The lowest energy per electron in the attractive Hubbard model on the cubic lattice of linked octahedra

Spin-½ electrons move on an infinite three-dimensional lattice with sites A, B, C, D, E and F in each cell. Each cell's bonds, with the far end's cell offset in brackets, are of two types:
  α: A–B, A–C, A–E, A–F, B–C, B–D, B–F, C–D, C–E, D–E, D–F, E–F
  β: A–D(1,0,0), B–E(0,1,0), C–F(0,0,1)
Each site has five bonds.

  H = −Σ_bonds t T_ij + Σ_sites U d_i,

with T_ij = Σ_σ (c†_iσ c_jσ + h.c.), n_i = n_i↑ + n_i↓ and d_i = n_i↑ n_i↓. Here t = 1 and U = −6. What is the least x = x_c for which H + xN ≥ 0 at every electron number N? Then −x_c is the infimum of the energy per electron.

Bounds are rounded outwards (lower ones down, upper ones up), and Lanczos's values of Δ up. Percentages come from the printed bounds.

A lower bound on x_c. A pair of energy Δ shows that x_c ≥ −Δ/2. Apply c†_A↑ c†_A↓ + c†_B↑ c†_B↓ + c†_C↑ c†_C↓ + c†_D↑ c†_D↓ + c†_E↑ c†_E↓ + c†_F↑ c†_F↓, summed over the cells R with phase exp(ik·R) at k = (0, 0, 0), to the empty lattice. Lanczos's recursion from this state has the diagonal elements −6, −3.2, −78/85, −471/476, ≈−3.8458 and squared couplings 20, 21.76, 2240/289, 17323/784. Numbers marked ≈ are rounded from exact fractions, which the later steps use. Two vectors give Δ = −4.6 − √(1.96 + 20) ≤ −9.2861, and further ones −10.2447, −10.3401 and −10.3997.
A larger basis has every configuration, up to translation, that H reaches in a few steps from a pair within one site. With 90 of them, the lowest Δ is about −10.246 at k = (0, 0, 0), −10.201 at (0, 0, π/2), −10.152 at (0, 0, π), −10.103 at (0, π, π/2), −10.049 at (0, π, π), −10.024 at (2π/3, 2π/3, 2π/3) and −9.932 at (π, π, π). At k = (0, 0, 0) the proved bounds are:
steps | configurations | x_c is at least
1 | 36 | 4.6963
2 | 90 | 5.1229
3 | 222 | 5.1793
4 | 444 | 5.2047
5 | 786 | 5.2162
One electron at k = (0, 0, 0) has energy at most −5.0000, so x_c ≥ 5, which is no better.

An upper bound. Spread the terms of one cell of H + xN over equivalent places in a cluster operator h, or in several (I, II, …). The whole is then a positive sum of symmetric copies of these, so if the empty state is lowest in each, it is an exact ground state. The table has the least x for which this was proved, with each type of term's total shared equally and with the shares optimized. In equal sharing, each of several clusters counts once for every symmetric copy that it has per cell. All sites are equivalent. Sites are named by position, so B100 is site B of cell (1,0,0).
row | sites | bonds | equal weights | optimized | excess over 5.2162 | seconds
(a) | A000 B000; A000 D100 | 1α; 1β | 6.721 | 6.721 | 29% | <0.1
(b) | A000 B000 E010 | 1α 1β | 7.806 | 6.315 | 21% | <0.1
(c) | A000 B000 C000 F001 | 3α 1β | 6.789 | 6.059 | 16% | <0.1
(d) | A000 B000 C000 D000 F001 | 5α 1β | 6.549 | 5.904 | 13% | 0.2
(e) | A000 B000 C000 D000 E000 F001 | 8α 1β | 6.344 | 5.792 | 11% | 0.3
(f) | A000 B000 C000 D000 E000 F000 F001 | 12α 1β | 6.142 | 5.721 | 9.7% | 1
(g) | A000 B000 C000 D000 E000 F000 F001 E010 | 12α 2β | 6.324 | 5.660 | 8.5% | 4

Row (a), with sites numbered from 1 as listed, has bonds α 12 in I and β 12 in II. At x = 6.73, take
  h on I = −12 T_12 − 28.8(d_1 + d_2)/2 + 32.304(n_1 + n_2)/2.
  h on II = −3 T_12 − 7.2(d_1 + d_2)/2 + 8.076(n_1 + n_2)/2.
With 1, 2, … electrons the lowest levels are all positive: about 4.15, 0.05, 22.06, 35.81 on I; 1.04, 0.01, 5.51, 8.95 on II. So x_c ≤ 6.73. The table's 6.721 has a separate certificate, not shown, with less rounded coefficients.

Row (b) has bonds α 12, β 23. At x = 6.32, take
  h = −12 T_12 − 3 T_23 − 13.323 d_1 − 24.559 d_2 + 1.882 d_3 + 14.959 n_1 + 22.234 n_2 + 0.727 n_3.
The levels are all positive: about 0.01, 0.02, 1.81, 4.66, 27.62, 39.84. So x_c ≤ 6.32. The table's 6.315 has a separate certificate.

Row (d) has bonds α 12 13 23 24 34, β 35. At x = 5.91, take
  h = −0.788(T_12 + T_24)/2 − 7.37(T_13 + T_34)/2 − 3.842 T_23 − 3 T_35 − 7.364(d_1 + d_4)/2 − 4.667 d_2 − 21.996 d_3 − 1.973 d_5 + 8.455(n_1 + n_4)/2 + 5.04 n_2 + 19.258 n_3 + 2.707 n_5.
The levels are all positive: about 0.87, 0.02, 2.44, 3.53, 6.76, 7.89, 11.95, 13.16, 28.95, 34.92. So x_c ≤ 5.91. The table's 5.904 has a separate certificate.

Row (e) has bonds α 12 13 15 23 24 34 35 45, β 36. At x = 5.8, take
  h = −0.015(T_12 + T_15 + T_24 + T_45)/4 − 11.985(T_13 + T_23 + T_34 + T_35)/4 − 3 T_36 − 10.633(d_1 + d_2 + d_4 + d_5)/4 − 22.718 d_3 − 2.649 d_6 + 12.058(n_1 + n_2 + n_4 + n_5)/4 + 19.734 n_3 + 3.008 n_6.
The levels are all positive: about 0.65, 0.02, 2.40, 2.99, 5.44, 6.03, 8.59, 9.12, 11.80, 12.25, 28.01, 33.60. So x_c ≤ 5.8. The table's 5.792 has a separate certificate.

Row (g) is best, and equal weights reach only 6.142. Result: 5.2162 ≤ x_c ≤ 5.66. So no larger complex can lie more than 0.4438 per electron below the best of the trial states. The upper bound comes from row (g), by a separate certificate that is not shown.